Branching on symmetry in a 2-RDM bound: 10 electrons in 7 orbitals of oxaziridine with its C–O bond stretched to 2.00 Å

Oxaziridine (CH₃NO, SMILES C1NO1), with its C–O bond stretched from 1.38 to 2.00 Å. Bond lengths in Å: C–N 1.24; N–O 1.21. We keep 10 electrons in 7 atom-centred combinations of RHF/def2-SVP orbitals, and freeze the other 14. They are 1 = sp(N→O), 2 = sp(O→N), 3 = s(O), 4 = p(C), 5 = p(N), 6 = p(O), 7 = p′(O).

H = Σ h_pq E_pq + ½ Σ (pq|rs)(E_pq E_rs − δ_qr E_ps), where E_pq = a_p†a_q + b_p†b_q, and a and b annihilate up and down electrons. Our bounds are for this finite model, defined by these rounded integrals, with h_pq = h_qp, (pq|rs) = (qp|rs) = (rs|pq) and all others zero. Repulsion integrals under 3 were replaced by their mean field. All energies are in millihartree.
h11 = −5155, h22 = −6376, h33 = −5873, h44 = −2869, h55 = −4384, h66 = −5595, h77 = −5657, h12 = −718, h13 = −151, h16 = −61, h23 = −399, h26 = −28, h36 = −23, h45 = −109, h47 = −33, h57 = −154
(11|11) = 977, (11|22) = 628, (11|33) = 416, (11|44) = 343, (11|55) = 743, (11|66) = 480, (11|77) = 478, (22|22) = 1083, (22|33) = 725, (22|44) = 269, (22|55) = 457, (22|66) = 784, (22|77) = 799, (33|33) = 840, (33|44) = 229, (33|55) = 333, (33|66) = 715, (33|77) = 733, (44|44) = 602, (44|55) = 362, (44|66) = 254, (44|77) = 247, (55|55) = 762, (55|66) = 377, (55|77) = 382, (66|66) = 753, (66|77) = 693, (77|77) = 787
(12|12) = 21, (13|13) = 16, (15|15) = 79, (16|16) = 9, (17|17) = 6, (23|23) = 59, (25|25) = 3, (26|26) = 75, (27|27) = 77, (36|36) = 122, (37|37) = 127, (45|45) = 6, (57|57) = 5, (67|67) = 38
(11|12) = 38, (11|13) = −74, (11|16) = 11, (11|23) = 57, (11|26) = 3, (11|45) = −23, (11|57) = 7, (22|12) = 25, (22|16) = 7, (22|23) = 81, (22|45) = −9, (22|47) = 6, (22|57) = 8, (33|12) = −21, (33|13) = 45, (33|16) = 3, (33|23) = −44, (33|45) = −4, (33|47) = 6, (33|57) = −9, (44|13) = −15, (44|16) = 13, (44|23) = 15, (44|26) = 13, (44|36) = 18, (44|45) = −4, (44|47) = 8, (44|57) = −3, (55|12) = 8, (55|13) = −56, (55|16) = 7, (55|23) = 41, (55|26) = 3, (55|36) = 3, (55|45) = −13, (55|57) = −8, (66|13) = 16, (66|16) = 4, (66|23) = 37, (66|45) = −5, (66|47) = 6, (77|13) = 18, (77|16) = 4, (77|23) = 36, (77|45) = −5, (77|47) = 6
(12|13) = −5, (12|23) = 14, (12|57) = 7, (13|23) = −18, (13|45) = 3, (14|15) = −8, (15|17) = 12, (15|25) = 3, (15|27) = 21, (15|35) = −11, (15|37) = 15, (16|26) = 8, (16|36) = 11, (17|25) = 3, (17|27) = 6, (17|37) = 11, (23|57) = 5, (25|27) = 7, (25|37) = 7, (26|36) = 53, (27|37) = 54, (35|37) = −8

We want a narrow window on the energy E of the lowest singlet. Does symmetry help more than further positivity conditions? The variational 2-RDM (two-electron reduced density matrix) lower bound, or bootstrap, is a semidefinite program. Its unknowns are the one- and two-body moments (expectation values), and it minimizes ⟨H⟩ under conditions that the true state meets. The moments that it finds, the minimizer, need not be those of any state. They can be taken real, and averaged over spin rotations and the changes of orbitals' signs that leave H unchanged. We start with the sum rules ⟨N⟩ = 10, ⟨E_pq N⟩ = 10⟨E_pq⟩ and ⟨S²⟩ = 0, and with ⟨O†O⟩ ≥ 0 for every O that removes two electrons (the P condition), adds two (Q) or moves one (G). Our plan from the start is to branch on a symmetry. In the first step we compare that with some cheap conditions, and then we set a target for the gap. At each later step we try further conditions, going on to larger ones, up to a limit, if none gains much. We shortlist them by their results, and from that list keep the cheapest that meets the target, or else the cheapest that gains at least half as much as the best.

For orbital 1, say, α1 = a1†a1, β1 = b1†b1, α1′ = 1 − α1, n1 = E11, m1 = 2 − n1, q1 = n1 − 1, S1 is its spin, and z1 and s1 project on zero and single occupation. A configuration lists the number of electrons in each orbital. The upper bound comes from a trial state, here the lowest singlet eigenvector, at −30727.214. Its main configurations, with their weights rounded down, are 1121122 26.4%, 1121221 13.0%, 2021122 12.4%, 0221122 8.0%, 0221221 7.0%, 1120222 6.4%. Numbers are computed in floating point unless they are called proved. Proved bounds are rounded outwards. Unproved energies and gains can be off by 1 in their last digit, as we round them so that they add up. Working uses the printed numbers, an expectation value given without working uses the unrounded moments, and a 0 may be a small number rounded.

Step 1. P, Q and G give −30729.728, which leaves a gap of 2.514. We show a few of the moments, rounded, in units of 10⁻⁴. We mostly pick ones that differ a lot from the trial state's, or that a test below depends on.
moment | meaning | trial state | minimizer
z6 | p(O) empty | 4 | 5
S1·S4 | spin correlation of sp(N→O) and p(C) | −53 | −121
S2·S4 | spin correlation of sp(O→N) and p(C) | 49 | 113
S2·S5 | spin correlation of sp(O→N) and p(N) | −107 | −178
S4·S6 | spin correlation of p(C) and p(O) | 0 | −3
E23 | an electron from s(O) to sp(O→N) | 42 | 49
E27² | a pair from p′(O) to sp(O→N) | −145 | −209
Against the trial state, the minimizer changes the terms of H that move no electrons by −4.47. Among the others, it saves most on moving an electron from s(O) to sp(O→N) (−0.52), then a pair from p′(O) to sp(O→N) (−0.49), then a pair from p(O) to sp(O→N) (−0.29).

To find the numbered tests, we scan thousands of simple inequalities at the minimizer, and pick a few that it breaks, favouring short ones with a large estimated gain.

(1) An odd number of electrons in p(C) leaves a net spin. With Y = q4 and T = S4 + 2 S6, Y + 2Tz is odd, so its square is at least 1, and averaging over rotations gives 3Y² + 4T² ≥ 3.
⟨Y²⟩ = ⟨1 − s4⟩ = 10000 − 7086 = 2914
⟨T²⟩ = ⟨¾ s4 + 3 s6 + 4 S4·S6⟩ = ¾(7086) + 3(1) + 4(−3) = 5305.5
⟨3Y² + 4T² − 3⟩ = 3(2914) + 4(5305.5) − 30000 = −36, which is impossible. The trial state gives 0.7.

Erdahl's T1 condition is ⟨O†O + OO†⟩ ≥ 0 for any sum O of products of three annihilators. The three-body terms cancel. T2 is like T1, but for products of a creator followed by two annihilators. Braces limit O to some orbitals. Three sets in braces give the orbitals for each of O's three factors. Doublet or quartet limits O to that spin. We can ask that a few orbitals have a positive reduced density matrix, with only the electron numbers and spins that the other orbitals can complete. Its higher moments are new unknowns, shared with any other condition on those orbitals.
A condition's cost is its number of Lagrange multipliers: one for an equation or inequality, and r(r + 1)/2 for each spin block with r rows, which makes 3724 for P, Q and G. Its least eigenvalue is that of its matrix at the current minimizer, in the moments' units, with a row for each distinct product of operators. Its gain is the rise in the bound when we add it and solve again. A density matrix has a row for each allowed state. Higher moments are chosen to make the least eigenvalue as large as possible, even where kept conditions share them.
To search for good orbitals for a type of condition, we estimate the gains of many choices, solve with up to three of the most promising, and list the best. Other candidates may just take the orbitals of a numbered test. In all we solve with 11 conditions, and list 6.
condition | cost | least eigenvalue | gain
density matrix of {4,6} | 15 | −0.37 | 0.034
(1) for every choice of orbitals | 42 | – | 0.034
quartet T2 on {4,5,7} | 45 | −6.5 | 0.102
T2 on {4,5,7}†{1}{1,2,3} | 141 | −5.5 | 0.108
T1 on {5,7}{2,4,5}{2,4,7} | 181 | −13 | 0.187
density matrix of {1,2,4,5} | 507 | −1.0 | 0.931

Now consider symmetry. Every term of H changes the number of electrons in {4,5,7} by an even amount, so an eigenstate can be taken to have a definite parity there, which is that of the number of singly occupied orbitals.
{4,5,7} is even in the trial state, which requires four inequalities. The minimizer does worst on −s4 + s5 + s7 ≥ 0, with ⟨−s4 + s5 + s7⟩ = −7086 + 5645 + 3267 = 1826, which passes this test.

We can add the density matrix of such a set with both parities, or branch: solve once with only its even states and once with only its odd ones, and take the lower of the two bounds.
orbitals | both parities | even | odd | gain
{4,5,7} | −30729.477 | −30729.373 | −30475.686 | 0.355
As planned, we branch on {4,5,7}, which gains less than the best of the conditions above, even though we put a low cap on their cost. The density matrix with both parities already gives 0.251 of that gain. Adding all of T1 instead would gain 0.980 at a cost of 6958. The odd branch is already above the trial state, so only the even one needs more work, and its gap is 2.159. We set a target of 0.2. From now on, a density matrix keeps only the states that can occur in that branch.

Step 2. The unit is now 10⁻⁵.
moment | meaning | trial state | minimizer
z6 | p(O) empty | 35 | 51
S1·S5 | spin correlation of sp(N→O) and p(N) | 1033 | 1631
S2·S5 | spin correlation of sp(O→N) and p(N) | −1071 | −1634
E23 | an electron from s(O) to sp(O→N) | 415 | 485
E56E67 | electrons from p(O) to p(N) and from p′(O) to p(O) | 15 | −31

(2) This tests the amplitude for moving an electron from p′(O) to p(N) with the T2 operators u = b6†b5a6 and v = b6†a6b7, writing (u,v) for ⟨u†v + vu†⟩.
(u,u) = ⟨β5α6β6′ + β5′α6′β6⟩ = ⟨½ m6 − z6 − ⅔ S5·S6⟩ = −2, which is already impossible
(v,v) = ⟨α6β6′β7 + α6′β6β7′⟩ = ⟨½ m6 − z6 − ⅔ S6·S7⟩ = 0
(u,v) = ⟨b5†b7α6′ − b5†b7β6′⟩ = ⟨⅙ E57m6 − ⅓ E56E67⟩ = 6
For O = u − v, (O,O) = −2 + 0 − 2(6) = −14, which is impossible. The trial state gives 0.6.

T2′ extends T2 by letting each of its two squares add its own single annihilators, on any of the same orbitals, to O.
We solve with 15 conditions, and list 8.
condition | cost | least eigenvalue | gain
T2 on {4,6} | 39 | −6.6 | 0.007
density matrix of {5,6,7} | 80 | −2.1 | 0.017
(2) for every choice of orbitals | 105 | – | 0.012
density matrix of {1,2,4,5} | 375 | −13 | 0.840
density matrix of {1,2,3,5} | 375 | −8.7 | 0.670
quartet T1 | 630 | 19 | 0.000
T2′ on {4,5,7}†{1,2}{4,5} | 673 | −146 | 0.176
T2 on {1,5,7}†{1,2}{1,3,5} | 681 | −47 | 0.149
We keep the density matrix of {1,2,4,5}, and the gap falls to 1.319.

Step 3. The unit is now 10⁻⁴.
moment | meaning | trial state | minimizer
q4 | excess electrons in p(C) | 690 | 722
S2·S7 | spin correlation of sp(O→N) and p′(O) | 52 | 63
S5·S7 | spin correlation of p(N) and p′(O) | −672 | −696
E23 | an electron from s(O) to sp(O→N) | 42 | 50
E57 | an electron from p′(O) to p(N) | 4774 | 4789

We solve with 20 conditions, and list 9.
condition | cost | least eigenvalue | gain
density matrix of {5,6,7} | 80 | −0.10 | 0.018
density matrix of {1,4,5,7} | 159 | −0.89 | 0.321
T1 on {1,2,3,4} | 220 | 7.0 | 0.000
density matrices of {1,4,6}, {2,4,6}, {4,5,6} and {5,6,7} | 320 | −0.10 | 0.027
quartet T1 | 630 | 2.1 | 0.000
T2′ on {1,2,3}†{4,5,7}{4,5,7} | 825 | −3.8 | 0.072
T1 on {1,2,4,5,7} | 875 | −0.87 | 0.003
T1 on {1,2,3,4,5,7} | 2695 | −6.1 | 0.148
T2 on {1,2,3,4,5,7}†{1,4,5}{4,5,7} | 4236 | −4.3 | 0.097
We keep the density matrix of {1,4,5,7}, and the gap falls to 0.998.

Step 4. The unit is now 10⁻⁵.
moment | meaning | trial state | minimizer
z6 | p(O) empty | 35 | 42
q2q4 | excess electrons in sp(O→N) times excess electrons in p(C) | −130 | −5
S5·S7 | spin correlation of p(N) and p′(O) | −6718 | −6844
E23 | an electron from s(O) to sp(O→N) | 415 | 472
E56E64 | electrons from p(O) to p(N) and from p(C) to p(O) | 29 | 5
Against the trial state, the minimizer changes the terms of H that move no electrons by −1.26. Among the others, it saves most on moving an electron from s(O) to sp(O→N) (−0.40), then an electron from p′(O) to p(N) (−0.24), then an electron from s(O) to sp(N→O) (−0.21).

(3) W = S4·S6 − S5·S6 vanishes unless p(O) has an unpaired electron. If only orbital 4 has one too, W ≥ −¾, and if only 5 has, W ≥ −¼. If both have, W is 0 in the quartet and ±½√3 in the doublets. So, rounding down, W ≥ −⅞ s6.
⟨⅞ s6 + S4·S6 − S5·S6⟩ = ⅞(2) + (−9) − 5 = −12.25, which is impossible. The trial state gives 0.6.

(4) This tests the amplitude for moving an electron from p(C) to p(N) with the T2′ operators u = b6†b5a6, v = α6′a4 and w = β6′a4.
(u,u) = ⟨β5α6β6′ + β5′α6′β6⟩ = ⟨½ m6 − z6 − ⅔ S5·S6⟩ = ½(85) − 42 − ⅔(5) ≈ −2.8, which is already impossible
(v,v) = ⟨α4α6′ + α4′α6′⟩ = ⟨½ m6⟩ = ½(85) = 42.5
(w,w) = ⟨α4β6′ + α4′β6′⟩ = ⟨½ m6⟩ = ½(85) = 42.5
(u,v) = ⟨a6†b5†b6a4⟩ = ⟨−⅙ E54m6 + ⅓ E56E64⟩ = −⅙(43) + ⅓(5) = −5.5
(u,w) = ⟨−a6†b5†b6a4⟩ = ⟨⅙ E54m6 − ⅓ E56E64⟩ = ⅙(43) − ⅓(5) = 5.5
(v,w) = ⟨α6′β6′⟩ = ⟨z6⟩ = 42
For O = 2u + v − w, (O,O) = 4(−2.8) + 42.5 + 42.5 + 4(−5.5) − 4(5.5) − 2(42) ≈ −54, which is impossible. The trial state gives 1.6.

We solve with 13 conditions, and list 10.
condition | cost | least eigenvalue | gain
(3) for every choice of orbitals | 210 | – | 0.007
(4) for every choice of orbitals | 210 | – | 0.010
density matrix of {1,2,3,5} | 375 | −1.8 | 0.425
T2′ on {4,5,6} | 606 | −12 | 0.010
quartet T1 | 630 | 22 | 0.000
T2 on {4,7}†{1,2,3}{4,5,7} | 837 | −21 | 0.042
T2′ on {4,5,7}†{1,2}{4,5,7} | 1252 | −16 | 0.034
T1 on {1,2,3,4,5,7} | 2695 | −21 | 0.025
quartet T2 on {1,2,3,4,5,6,7}†{1,3,4,5,7}{2,3,4,5,7} | 5565 | −37 | 0.444
all of T1 | 6958 | −30 | 0.114
We keep the density matrix of {1,2,3,5}, and the gap falls to 0.573.

Step 5.
moment | meaning | trial state | minimizer
z6 | p(O) empty | 35 | 43
q2q4 | excess electrons in sp(O→N) times excess electrons in p(C) | −130 | −47
S4·S6 | spin correlation of p(C) and p(O) | 0 | −6
S5·S7 | spin correlation of p(N) and p′(O) | −6718 | −6820
E23 | an electron from s(O) to sp(O→N) | 415 | 435

(5) The spin of p(O) can't pair fully with sp(N→O), p(C) and p(N) at once. They have spin j ≤ 3/2, and its product with a spin ½ is at least −(j + 1)/2. So S6·(S1 + S4 + S5) ≥ −(5/4) s6.
⟨(5/4) s6 + S1·S6 + S4·S6 + S5·S6⟩ = −4, which is impossible. The trial state gives 0.4.

condition | cost | least eigenvalue | gain
(5) alone | 1 | – | 0.004
density matrices of {1,2,6}, {1,4,6}, {2,4,6} and {4,5,6} | 331 | −1.6 | 0.048
density matrix of {1,4,5,6} | 375 | −0.88 | 0.042
T2 on {1,2,3,5,7}†{1,4,7}{4,5,7} | 2950 | −13 | 0.013
all of T1 | 6958 | −30 | 0.061
T2′ on {1,3,4,5,7}†{1,3,4,5}{1,3,5,7} | 9150 | −27 | 0.088
T2′ on {1,2,3,4,5,7}†{1,2,4,7}{1,2,3,4,5,7} | 24480 | −102 | 0.451
We keep T2′ on {1,2,3,4,5,7}†{1,2,4,7}{1,2,3,4,5,7}, and the gap falls to 0.122.

That meets the target. Without branching, the same additions and the density matrix of {4,5,7} with both parities would leave 0.166. For comparison, the even branch would leave 1.503 with all of T1 at a cost of 6958, or 0.106 with all of T2′ at a cost of 74781.

For the conditions that we kept, the Lagrange multipliers write H as a constant plus terms with nonnegative expectation values (a sum-of-squares certificate, too long to print). Rounding them and the trial state, checking in exact arithmetic and rounding the result outwards proves that the odd branch is at least −30475.687, and that −30727.337 ≤ E ≤ −30727.214.
Evaluating the certificate in the trial state shows where the remaining gap is, rounded so as to add up: 0.026 in Q, 0.013 in G, 0.010 in the density matrix of {1,2,4,5}, 0.005 in the density matrix of {1,4,5,7}, 0.005 in the density matrix of {1,2,3,5} and 0.063 in T2′ on {1,2,3,4,5,7}†{1,2,4,7}{1,2,3,4,5,7}. The other conditions have under 0.001 each.